Raising a lower bound with many small moment matrices: one O–O σ bond and five lone pairs of the hydroperoxide ion with its O1–O2 bond stretched to 2.45 Å

The hydroperoxide ion (HO₂⁻, SMILES O[O-], with its heavy atoms numbered from the left), with its O1–O2 bond stretched from 1.46 to 2.45 Å. It lies in the xy plane. We keep 12 electrons in 7 localized RHF/cc-pVDZ orbitals, and freeze the other 6. Filled in the mean field: 1 = s(O2), 2 = sp(O1), 3 = p(O2), 4 = pz(O2), 5 = pz(O1), 6 = σ(O1–O2). Empty: 7 = σ*(O1–O2).

Let a_p and b_p remove an up and a down electron from orbital p, and E_pq = a_p†a_q + b_p†b_q. Then H = Σ h_pq E_pq + ½ Σ (pq|rs) (E_pq E_rs − δ_qr E_ps) is defined by these rounded integrals, with h_pq = h_qp and (pq|rs) = (qp|rs) = (rs|pq). Any others are set to zero. That can drop small repulsion integrals, apart from their mean field, which we add to h. With that and the rounding, this H is only a model of the active space. Energies are in millihartree.
h11 = −5881, h22 = −5121, h33 = −5196, h44 = −5197, h55 = −4592, h66 = −4771, h77 = −5273, h12 = 11, h13 = −6, h16 = −72, h17 = 188, h23 = 4, h26 = −256, h27 = −104, h36 = 1, h45 = 12, h67 = 110
(11|11) = 796, (11|22) = 205, (11|33) = 763, (11|44) = 763, (11|55) = 208, (11|66) = 288, (11|77) = 709, (22|22) = 860, (22|33) = 204, (22|44) = 204, (22|55) = 711, (22|66) = 627, (22|77) = 287, (33|33) = 787, (33|44) = 709, (33|55) = 207, (33|66) = 281, (33|77) = 662, (44|44) = 788, (44|55) = 208, (44|66) = 281, (44|77) = 662, (55|55) = 743, (55|66) = 606, (55|77) = 284, (66|66) = 637, (66|77) = 361, (77|77) = 698
(13|13) = 156, (14|14) = 156, (16|16) = 15, (17|17) = 138, (25|25) = 116, (26|26) = 89, (27|27) = 17, (34|34) = 39, (36|36) = 4, (37|37) = 36, (46|46) = 4, (47|47) = 36, (56|56) = 35, (57|57) = 6, (67|67) = 110
(11|12) = −2, (11|16) = −2, (11|17) = 10, (11|23) = −2, (11|26) = 20, (11|27) = 16, (11|45) = −3, (11|67) = −159, (22|13) = 3, (22|16) = 2, (22|17) = −30, (22|26) = −15, (22|27) = −9, (22|45) = −2, (22|67) = 166, (33|12) = −2, (33|16) = 2, (33|17) = −4, (33|23) = −2, (33|26) = 19, (33|27) = 16, (33|45) = −3, (33|67) = −145, (44|12) = −2, (44|16) = 2, (44|17) = −4, (44|23) = −2, (44|26) = 19, (44|27) = 16, (44|45) = −4, (44|67) = −145, (55|16) = 2, (55|17) = −30, (55|26) = 10, (55|45) = −2, (55|67) = 154, (66|16) = 7, (66|17) = −38, (66|26) = 42, (66|27) = 15, (66|67) = 129, (77|12) = −2, (77|16) = 6, (77|17) = −15, (77|23) = −2, (77|26) = 23, (77|27) = 17, (77|45) = −3, (77|67) = −122
(12|17) = 2, (12|26) = −2, (13|37) = −5, (14|25) = 4, (14|47) = −5, (14|56) = 3, (16|17) = −45, (16|26) = 3, (16|67) = −3, (17|26) = −6, (17|27) = −2, (17|67) = −4, (25|56) = 17, (25|57) = 5, (26|27) = 38, (26|67) = 4, (27|67) = −2, (36|37) = −12, (46|47) = −12, (56|57) = 14

E₀ is the lowest energy of this finite-basis H for 12 electrons with total spin 0. ⟨H⟩ is linear in the moments γ_pq = ⟨E_pq⟩ and Γ(pq|rs) = ⟨E_pq E_rs⟩ − δ_qr γ_ps, the spin-free one- and two-electron reduced density matrices (RDMs). As H is real, we can take the state to be real, with γ_pq = γ_qp and Γ(pq|rs) = Γ(rs|pq) = Γ(qp|sr). Minimizing ⟨H⟩ over all values of the moments that meet a chosen set of necessary conditions is a semidefinite program, and gives a lower bound (the variational 2-RDM method, or bootstrap).

Our operators are the excitations E_pq, the triplet excitations M_pq = √6 b_p†a_q, the singlet pairs S_pq = b_q a_p + b_p a_q, the triplet pairs T_pq = √6 a_q a_p, the hole pairs S† and T†, and c_p = √2 a_p and c†. The square roots only clear fractions. Averaging a state over all directions of its spin leaves γ and Γ unchanged, so we always do so, for trial states too. Then γ and Γ determine the averages of our operators' products. Normal ordering gives
⟨S_pq†S_rs⟩ = Γ(pr|qs) + Γ(ps|qr)
For holes, add 2δ_pq w_rs + 2δ_rs w_pq − δ_ps w_rq − δ_rq w_ps to each Γ(pq|rs), where w = δ − γ.

The N-representability conditions that we impose are:
- Sum rules, two for the number of electrons and one for the total spin: Σ γ_pp = 12, Σ_r Γ(pq|rr) = 11γ_pq and Σ_r Γ(pr|rq) = −4γ_pq.
- Box bounds: 0 ≤ γ_pp ≤ 2, 0 ≤ Γ(pp|qq) ≤ 4, and any other γ is within ±1 and Γ within ±2.
- ⟨A†A⟩ ≥ 0 for each single operator A above.
- The square O†O has ⟨O†O⟩ ≥ 0 for every real combination O of the operators in a chosen basis, so that their moment matrix ⟨A†B⟩ is positive semidefinite. It has a block for each type of operator, and the constant 1 counts as type E. Complete blocks give the P (S, T), Q (S†, T†) and G (E, M) conditions. With only two holes, Q alone would already be exact.

This H is small enough to diagonalize, so we do that first. To make a trial state, we take the main kets of the exact lowest state, and optimize and round their amplitudes. This trial state, which we don't normalize, gives an upper bound. In its kets, pq creates the singlet pair a_p†b_q† + a_q†b_p†, and pp creates a_p†b_p†.
ψ = 500|11 22 33 44 55 66⟩ − 85|11 22 33 44 55 77⟩ − 74|11 22 33 55 66 77⟩ − 69|11 22 44 55 66 77⟩ − 58|11 22 33 44 55 67⟩ − 27|22 33 44 55 66 77⟩ + 9|11 27 33 44 55 66⟩ − 9|16 22 33 44 55 77⟩ − 8|11 26 33 44 55 77⟩ − 7|11 22 33 45 66 77⟩ − 3|11 33 44 55 66 77⟩ + 2|17 22 33 44 55 66⟩
Its energy is U ≈ −33109.151, and its correlation energy, counted from its first ket, is 36. The orbitals hold 1.99, 2.00, 1.97, 1.96, 2.00, 1.92 and 0.16 electrons. By the gap we mean U minus the lower bound, and by a gain or loss a rise or fall of the lower bound. We also solve with complete blocks beforehand, and use that bound and E₀ to judge our progress and decide when to stop.

We start with these operators in the basis:
Complete blocks: E, M, S, T
The bound is then −33248.8.

Small matrices are cheaper than large ones, so instead of enlarging that basis we now choose small sets of operators of one type, and require each set's own moment matrix to be positive semidefinite. Sets may overlap. A step can start a new set, extend one, or merge two, and its cost is the number of new entries below the diagonal. At each step we look for moves that would rule out the current minimizer, and shortlist them by cheap estimates that use ψ. We try each candidate by solving again, and keep the one that gains most for its cost. Those that we show or work through are picked afterwards: the best of each sort of move, and a random sample of the others. Choices are made before rounding, and ties or very near ties are broken arbitrarily. Gains, losses and computed bounds follow from the rounded gaps, so a very small gain or loss shows as zero. Moments, matrix entries, weights and other diagnostics are each rounded from unrounded values, so they can disagree in the last digits, or show as zero when small. Numbers are computed in floating point unless they are called proved. Proved bounds are rounded outwards, and the windows between them come from the printed numbers, as do percentages. By the minimizer we mean the optimal moments, taken near their analytic centre if they aren't unique.

Steps 1 to 4, showing only what we keep:
step | gap | choice | cost | gain
1 | 139.6 | start {S66†, S67†} | 1 | 19.8
2 | 119.8 | start {S56†, S57†} | 1 | 9.9
3 | 109.9 | start {T56†, T57†} | 1 | 15.9
4 | 94.0 | start {S33†, S44†, S77†} | 3 | 20.9

The dual solution is a certificate: it writes ⟨H⟩ as the bound plus nonnegative terms, such as weighted squares. A term's slack is its value in ψ, so the slacks add up to the gap and show where the bound, or ψ, falls short. In a tight certificate, an operator's square can therefore have a large weight only if the operator nearly annihilates ψ. A certificate's split into squares isn't unique, so squares that we quote in different places can come from different splits.

Step 5. The gap is 73.1. We try 20 candidates, and show 6.
Terms with most slack, taking at most one from each block: the square of E22 − 0.6 E11 + 0.56 E67 + 1.29 + … with weight 244 has 24; the square of S66† + 0.58 S67† with weight 167 has 6; the square of M67 − 0.56 M26 − 0.45 M76 + 0.35 M17 + … with weight 11 has 6.
candidate | a violated O | ⟨O†O⟩ | in ψ | cost | gain
merge {S66†, S67†} and {S33†, S44†, S77†} | S66† + 0.6 S77† + 0.5 S44† + 0.4 S33† | −0.88 | 0.33 | 6 | 21.4
add S77† to {S66†, S67†} | S66† + 0.4 S77† | −0.36 | 0.19 | 2 | 13.0
add S11† to {S33†, S44†, S77†} | S11† + 0.9 S44† + 0.4 S77† | −0.60 | 0.16 | 3 | 27.3
start {S11†, S66†, S77†} | S66† + 0.7 S11† + 0.5 S77† | −0.91 | 0.31 | 3 | 7.8
start {S55†, S66†} | S55† + 0.9 S66† | −0.31 | 0.085 | 1 | 1.5
start {S66†, S77†} | S66† + 0.4 S77† | −0.36 | 0.19 | 1 | 5.7
We add S11† to {S33†, S44†, S77†}.

Step 6. The gap is 45.8. We try 19 candidates, and show 8.
Slack in each block or other part of the certificate, leaving out any that rounds to zero: single operators 0.2, E 27.3, M 11.7, S† 6.6.
Terms with most slack: the square of E22 − 0.73 E11 − 0.6 E33 + 2.06 + … with weight 228 has 21; the square of M67 − 0.49 M26 − 0.43 M76 + 0.21 M12 + … with weight 15 has 7; the square of S66† + 0.59 S67† with weight 156 has 6.
candidate | a violated O | ⟨O†O⟩ | in ψ | cost | gain
merge {S66†, S67†} and {S11†, S33†, S44†, S77†} | S66† + 0.5 S77† + 0.4 S44† + 0.3 S33† + 0.1 S11† | −0.64 | 0.18 | 8 | 23.6
add S22† to {S66†, S67†} | S22† + 0.8 S66† | −0.20 | 0.073 | 2 | 8.9
add S77† to {S66†, S67†} | S66† + 0.4 S77† | −0.39 | 0.19 | 2 | 13.7
add S66† to {S11†, S33†, S44†, S77†} | S66† + 0.4 S77† | −0.39 | 0.19 | 4 | 7.2
start {S22†, S26†} | S22† − S26† | −0.060 | 0.0018 | 1 | 1.8
start {S22†, S55†} | S22† + S55† | −0.13 | <0.001 | 1 | 2.5
start {S22†, S66†, S77†} | S66† + 0.6 S22† + 0.4 S77† | −0.67 | 0.19 | 3 | 14.3
start {S66†, S77†} | S66† + 0.4 S77† | −0.39 | 0.19 | 1 | 5.9
We add S77† to {S66†, S67†}.

Step 7. The gap is 32.1. We try 22 candidates, and show 6.
The minimizer has Γ(66|66) = 1.45 (1.90 in ψ), Γ(56|56) = −0.13 (0.00 in ψ; coefficient 35 in ⟨H⟩, counting every term with this moment), Γ(55|55) = 1.89 (2.00 in ψ), γ55 = 1.944 and γ66 = 1.68. For O = S55† + 0.7 S66†,
⟨O†O⟩ = [4 − 4γ55 + 2Γ(55|55)] + 0.49[4 − 4γ66 + 2Γ(66|66)] + 2.8Γ(56|56) = 0.00 + 0.09 − 0.36 = −0.27, against 0.051 in ψ.
candidate | a violated O | ⟨O†O⟩ | in ψ | cost | gain
merge {S11†, S33†, S44†, S77†} and {S66†, S67†, S77†} | S33† − 0.8 S67† + 0.3 S77† − 0.2 S66† | −0.46 | 0.039 | 6 | 9.9
add S22† to {S66†, S67†, S77†} | S22† + 0.8 S66† + 0.6 S67† | −0.54 | 0.019 | 3 | 13.4
add S55† to {S66†, S67†, S77†} | S55† + 0.7 S66† | −0.27 | 0.051 | 3 | 4.4
start {S22†, S66†, S67†} | S22† + 0.8 S66† + 0.6 S67† | −0.54 | 0.019 | 3 | 11.6
start {S26†, S55†} | S26† − S55† | −0.075 | 0.0009 | 1 | 0.9
start {T26†, T27†} | T26† + T27† | −0.32 | 0 | 1 | 13.7
We start {T26†, T27†}.

Step 8. The gap is 18.35. We try 22 candidates, and show 7.
The minimizer has Γ(56|56) = −0.11 (0.00 in ψ; coefficient 35 in ⟨H⟩) and Γ(66|66) = 1.63 (1.90 in ψ). For A = S55†, B = S22† and C = S66†,
⟨A†A⟩ = 4 − 4γ55 + 2Γ(55|55) = 0
⟨A†B⟩ = 2Γ(25|25) = −0.12, ⟨B†B⟩ = 4 − 4γ22 + 2Γ(22|22) = 0
⟨A†C⟩ = 2Γ(56|56) = −0.21, ⟨B†C⟩ = 2Γ(26|26) = −0.09, ⟨C†C⟩ = 4 − 4γ66 + 2Γ(66|66) = 0.15
So O = A + 0.8B + 0.7C has ⟨O†O⟩ = −0.51, against 0.056 in ψ.
candidate | a violated O | ⟨O†O⟩ | in ψ | cost | gain
merge {S11†, S33†, S44†, S77†} and {S66†, S67†, S77†} | S44† − 0.8 S67† + 0.4 S77† + 0.3 S66† | −0.52 | 0.042 | 6 | 7.26
add S67† to {S11†, S33†, S44†, S77†} | S44† − 0.9 S67† + 0.4 S77† | −0.50 | 0.079 | 4 | 6.24
add S22† to {S66†, S67†, S77†} | S22† + 0.7 S66† + 0.6 S67† | −0.18 | 0.011 | 3 | 4.78
add S44† to {S66†, S67†, S77†} | S44† − 0.9 S67† + 0.4 S77† | −0.50 | 0.079 | 3 | 2.60
start {S22†, S26†} | S22† − S26† | −0.075 | 0.0018 | 1 | 1.56
start {S22†, S55†, S66†} | S55† + 0.8 S22† + 0.7 S66† | −0.51 | 0.056 | 3 | 6.12
start {S26†, S27†} | S26† + 0.9 S27† | −0.22 | <0.001 | 1 | 9.83
We start {S26†, S27†}.

Step 9. The gap is 8.52. We try 22 candidates, and show 8.
candidate | a violated O | ⟨O†O⟩ | in ψ | cost | gain
merge {S11†, S33†, S44†, S77†} and {S66†, S67†, S77†} | S44† + 0.8 S66† − 0.6 S67† + 0.4 S77† | −0.41 | 0.008 | 6 | 3.86
add S22† to {S66†, S67†, S77†} | S22† + 0.9 S66† + 0.3 S77† | −0.17 | 0.072 | 3 | 3.48
add S33† to {S66†, S67†, S77†} | S33† + S66† + 0.4 S77† | −0.24 | 0.031 | 3 | 1.21
start {S22†, S67†} | S22† + 0.4 S67† | −0.026 | 0.0059 | 1 | 1.57
start {S26†, S55†} | S26† − S55† | −0.042 | 0.0009 | 1 | 0.69
start {S44†, S66†, S77†} | S44† + S66† + 0.4 S77† | −0.33 | 0.024 | 3 | 0.47
start {S55†, S67†} | S55† + 0.4 S67† | −0.030 | 0.0078 | 1 | 1.30
start {T34†, T35†} | T34† − T35† | −0.14 | 0 | 1 | 0.23
We start {S22†, S67†}.

Step 10. The gap is 6.95. We try 21 candidates, and show 5.
The minimizer has Γ(57|57) = −0.21 (0.00 in ψ; coefficient 6 in ⟨H⟩), Γ(56|56) = −0.062 (0.00 in ψ; coefficient 35 in ⟨H⟩), Γ(66|66) = 1.80 (1.90 in ψ), γ55 = 1.965, γ66 = 1.86, γ77 = 0.30, Γ(55|55) = 1.93, Γ(67|67) = −0.36 and Γ(77|77) = 0.24. For O = S55† + 0.9 S66† + 0.3 S77†,
⟨O†O⟩ = [4 − 4γ55 + 2Γ(55|55)] + 0.81[4 − 4γ66 + 2Γ(66|66)] + 0.09[4 − 4γ77 + 2Γ(77|77)] + 3.6Γ(56|56) + 1.2Γ(57|57) + 1.08Γ(67|67) = 0.00 + 0.13 + 0.30 − 0.22 − 0.25 − 0.39 = −0.43, against 0.078 in ψ.
candidate | a violated O | ⟨O†O⟩ | in ψ | cost | gain
merge {S66†, S67†, S77†} and {S22†, S67†} | S22† + 0.9 S66† + 0.3 S77† | −0.14 | 0.072 | 2 | 1.91
add S55† to {S22†, S67†} | S22† + S55† | −0.055 | 0.0001 | 2 | 1.93
add S66† to {S22†, S67†} | S22† + 0.7 S66† + 0.7 S67† | −0.062 | 0.0070 | 2 | 1.24
start {S55†, S66†} | S55† + 0.5 S66† | −0.084 | 0.026 | 1 | 1.26
start {S55†, S66†, S77†} | S55† + 0.9 S66† + 0.3 S77† | −0.43 | 0.078 | 3 | 2.13
We start {S55†, S66†}.

Step 11. The gap is 5.69. We try 22 candidates, and show 6.
candidate | a violated O | ⟨O†O⟩ | in ψ | cost | gain
merge {S66†, S67†, S77†} and {S22†, S67†} | S22† + 0.9 S66† + 0.2 S77† | −0.12 | 0.006 | 2 | 1.70
add S55† to {S22†, S67†} | S55† + 0.6 S67† | −0.074 | 0.018 | 2 | 1.19
add S66† to {S22†, S67†} | S22† + 0.7 S66† + 0.7 S67† | −0.054 | 0.0070 | 2 | 1.06
add S77† to {S55†, S66†} | S55† + 0.8 S66† + 0.3 S77† | −0.14 | 0.10 | 2 | 0.87
start {S55†, S67†} | S55† + 0.6 S67† | −0.074 | 0.018 | 1 | 0.81
start {T34†, T35†} | T34† − T35† | −0.094 | 0 | 1 | 0.10
We merge {S66†, S67†, S77†} and {S22†, S67†}.

Step 12. The gap is 3.99. We try 19 candidates, and show 7.
candidate | a violated O | ⟨O†O⟩ | in ψ | cost | gain
merge {S55†, S66†} and {S22†, S66†, S67†, S77†} | S55† + 0.7 S67† + 0.2 S22† − 0.02 S77† | −0.066 | 0.013 | 3 | 1.25
add S67† to {S11†, S33†, S44†, S77†} | S44† − S67† + 0.3 S77† | −0.16 | 0.005 | 4 | 1.79
add S55† to {S22†, S66†, S67†, S77†} | S55† + 0.8 S66† + 0.2 S77† | −0.11 | 0.015 | 4 | 1.25
start {S27†, S55†} | S55† − 0.8 S27† | −0.014 | 0.0008 | 1 | 0.37
start {S33†, S66†, S77†} | S33† + S66† + 0.3 S77† | −0.33 | <0.001 | 3 | 0.38
start {S55†, S67†} | S55† + 0.6 S67† | −0.057 | 0.018 | 1 | 0.64
start {T47†, T57†} | T47† + T57† | −0.064 | 0 | 1 | 0.06
We start {S55†, S67†}.

Step 13. The gap is 3.35. We try 19 candidates, and show 7.
Terms with most slack: the square of E17 − 0.11 E61 − 0.08 E16 − 0.32 + … with weight 307 has 0.8; the square of M47 + 0.36 M64 − 0.31 M25 − 0.2 M74 + … with weight 8.3 has 0.6.
candidate | a violated O | ⟨O†O⟩ | in ψ | cost | gain
merge {S11†, S33†, S44†, S77†} and {S22†, S66†, S67†, S77†} | S33† + S66† + 0.4 S77† − 0.2 S67† + 0.02 S22† | −0.38 | 0.017 | 9 | 2.54
merge {S11†, S33†, S44†, S77†} and {S55†, S66†} | S33† + S66† + 0.4 S55† + 0.3 S77† | −0.40 | <0.001 | 8 | 2.22
merge {S22†, S66†, S67†, S77†} and {S55†, S67†} | S55† + 0.9 S66† + 0.2 S77† | −0.10 | 0.008 | 3 | 0.61
add S67† to {S11†, S33†, S44†, S77†} | S44† − S67† + 0.3 S77† | −0.12 | 0.005 | 4 | 1.63
add S77† to {S55†, S66†} | S55† + 0.9 S66† + 0.2 S77† | −0.10 | 0.008 | 2 | 0.54
start {S55†, S77†} | S55† + 0.06 S77† | −0.012 | 0.013 | 1 | 0.33
start {T16†, T67†} | T16† + T67† | −0.016 | 0 | 1 | 0.12
We add S67† to {S11†, S33†, S44†, S77†}.

Step 14. The gap is 1.717. We try 20 candidates, and show 8.
Slack by part: E 0.42, M 1.13, S† 0.17.
Terms with most slack: the square of M57 + 0.86 M47 + 0.3 M46 − 0.25 M64 + … with weight 5.6 has 0.31; the square of E17 − 0.21 E26 + 0.11 E33 − 0.55 + … with weight 285 has 0.27.
The minimizer has Γ(55|55) = 1.986 (1.999 in ψ) and Γ(57|57) = −0.09 (0.00 in ψ; coefficient 6 in ⟨H⟩). For A = S55† and B = S77†,
⟨A†A⟩ = 4 − 4γ55 + 2Γ(55|55) = 0.000
⟨A†B⟩ = 2Γ(57|57) = −0.19, ⟨B†B⟩ = 4 − 4γ77 + 2Γ(77|77) = 3.57
So O = A + 0.05B has ⟨O†O⟩ = −0.010, against 0.0091 in ψ.
candidate | a violated O | ⟨O†O⟩ | in ψ | cost | gain
merge {S55†, S66†} and {S22†, S66†, S67†, S77†} | S55† + 0.8 S66† − 0.3 S67† + 0.2 S77† + 0.1 S22† | −0.081 | 0.0030 | 3 | 0.542
merge {S22†, S66†, S67†, S77†} and {S11†, S33†, S44†, S67†, S77†} | S66† + 0.7 S44† + 0.6 S33† + 0.4 S77† + 0.3 S11† | −0.48 | 0.003 | 6 | 0.906
merge {S22†, S66†, S67†, S77†} and {S55†, S67†} | S55† + 0.9 S66† + 0.2 S77† | −0.080 | 0.0080 | 3 | 0.542
add S77† to {S55†, S66†} | S55† + 0.9 S66† + 0.2 S77† | −0.080 | 0.0080 | 2 | 0.492
add S44† to {S22†, S66†, S67†, S77†} | S44† + S66† + 0.3 S77† | −0.34 | 0.001 | 4 | 0.311
add S77† to {S55†, S67†} | S55† − 0.7 S67† + 0.1 S77† | −0.030 | 0.0013 | 2 | 0.317
start {S11†, S66†, S67†} | S11† + 0.9 S67† + 0.7 S66† | −0.082 | 0.017 | 3 | 0.333
start {S55†, S77†} | S55† + 0.05 S77† | −0.010 | 0.0091 | 1 | 0.317
We start {S55†, S77†}.

Step 15. The gap is 1.400. We try 19 candidates, and show 7.
The minimizer has γ77 = 0.178 (0.160 in ψ) and Γ(56|56) = −0.004 (0.000 in ψ; coefficient 35 in ⟨H⟩). For A = S55†, B = S67† and C = S66†,
⟨A†A⟩ = 4 − 4γ55 + 2Γ(55|55) = 0.001
⟨A†B⟩ = 2Γ(56|57) = −0.006, ⟨B†B⟩ = 2 − γ66 − γ77 + Γ(66|77) + Γ(67|76) = 0.050
⟨A†C⟩ = 2Γ(56|56) = −0.009, ⟨B†C⟩ = −2γ67 + 2Γ(66|67) = −0.075, ⟨C†C⟩ = 4 − 4γ66 + 2Γ(66|66) = 0.112
So O = A + 0.8B + 0.6C has ⟨O†O⟩ = −0.019, against 0.0003 in ψ.
candidate | a violated O | ⟨O†O⟩ | in ψ | cost | gain
merge {S55†, S66†} and {S55†, S67†} | S55† + 0.8 S67† + 0.6 S66† | −0.019 | 0.0003 | 1 | 0.124
merge {S55†, S66†} and {S55†, S77†} | S55† + S66† + 0.2 S77† | −0.035 | 0.0033 | 1 | 0.175
merge {S22†, S66†, S67†, S77†} and {S55†, S77†} | S55† + S66† + 0.2 S77† | −0.035 | 0.0033 | 3 | 0.225
add S77† to {S55†, S66†} | S55† + S66† + 0.2 S77† | −0.035 | 0.0033 | 2 | 0.175
add S33† to {S22†, S66†, S67†, S77†} | S33† + S66† + 0.3 S77† | −0.29 | <0.001 | 4 | 0.242
add S66† to {S11†, S33†, S44†, S67†, S77†} | S44† + S66† + 0.3 S77† | −0.32 | 0.001 | 5 | 0.788
start {T16†, T67†} | T16† + T67† | −0.020 | 0 | 1 | 0.197
We start {T16†, T67†}.

Step 16. The gap is 1.203. We try 19 candidates, and show 7.
Slack by part: E 0.22, M 0.73, S† 0.25.
Terms with most slack: the square of M47 + 0.27 M46 − 0.21 M64 − 0.13 M74 + … with weight 12 has 0.25; the square of S55† + … with weight 108 has 0.08.
candidate | a violated O | ⟨O†O⟩ | in ψ | cost | gain
merge {S55†, S66†} and {S55†, S67†} | S55† + 0.8 S67† + 0.6 S66† | −0.019 | 0.0003 | 1 | 0.125
merge {S55†, S66†} and {S55†, S77†} | S55† + S66† + 0.2 S77† | −0.035 | 0.0033 | 1 | 0.176
merge {S22†, S66†, S67†, S77†} and {S55†, S67†} | S55† + S66† + 0.2 S77† | −0.035 | 0.0033 | 3 | 0.231
add S11† to {S22†, S66†, S67†, S77†} | S11† + S66† + 0.2 S77† | −0.14 | 0.002 | 4 | 0.306
add S66† to {S11†, S33†, S44†, S67†, S77†} | S44† + S66† + 0.3 S77† | −0.30 | 0.001 | 5 | 0.773
add S66† to {S55†, S77†} | S55† + S66† + 0.2 S77† | −0.035 | 0.0033 | 2 | 0.176
start {S26†, S66†} | S26† + 0.1 S66† | −0.00091 | 0.000004 | 1 | 0.133
We merge {S55†, S66†} and {S55†, S77†}.

Step 17, showing only what we keep:
step | gap | choice | cost | gain
17 | 1.027 | add S66† to {S11†, S33†, S44†, S67†, S77†} | 5 | 0.772

We stop here, because the gap meets our target of 0.281. We did try 23 more candidates, which would have gained up to 0.111, but we leave them out. We end with 9 sets and 30 entries, for which the bound is −33109.406 and the gap is 0.255:
set | loss if removed
S56†, S57† | 39.9
S26†, S27† | 4.06
S22†, S66†, S67†, S77† | 2.156
S55†, S67† | 0.258
S55†, S66†, S77† | 0.814
S11†, S33†, S44†, S66†, S67†, S77† | 41.1
T56†, T57† | 28.18
T26†, T27† | 3.44
T16†, T67† | 0.181
Merging all the sets of each type would take 81 entries and leave a gap of 0.064.

Completing every block, which gives all of P, Q and G, would leave a gap of 0.024. Adding the T1 and T2 conditions as well, ⟨O†O + OO†⟩ ≥ 0 for every cubic O, would leave 0.024.

The sum-of-squares certificate for the conditions that we chose, rounded to rational numbers and verified in exact arithmetic, proves E₀ ≥ −33109.407. These are some of its main squares:
weight | operator | slack
200 | S11† + 0.23 S33† + 0.22 S44† − 0.14 S67† + … | <0.0001
169 | E17 + 0.16 E11 + 0.16 E33 − 1.19 + … | 0.022
115 | S66† + 0.58 S67† + 0.11 S77† + 0.03 S33† + … | 0.001
110 | S66† + 0.57 S67† + 0.11 S77† | 0.0005
42 | M22 − 0.76 M66 + 0.23 M77 + 0.2 M62 + … | 0.025
23 | E27 + 0.71 E33 + 0.71 E44 − 6 + … | 0.018
Since S11† puts an electron into the nearly full s(O2), it nearly annihilates ψ, and its square averages to only 0.011 there.
Since E17 puts an electron into the nearly full s(O2), it nearly annihilates ψ, and its square averages to only 0.0059 there.
To see why S66† and S77† go together, note that S66†|11 22 33 44 55 77⟩ = S77†|11 22 33 44 55 66⟩. These kets have amplitudes −85 and 500 in ψ, so they cancel in S66† + 0.17 S77†. Its square averages to 0 in ψ, against 0.10 for S66† alone.

With the trial state, we have proved −33109.407 ≤ E₀ ≤ −33109.151, a window of 0.256, or 0.71% of ψ's correlation energy. Our earlier diagonalization gave E₀ ≈ −33109.175, so the lower bound is off by 0.232 and the upper by 0.024.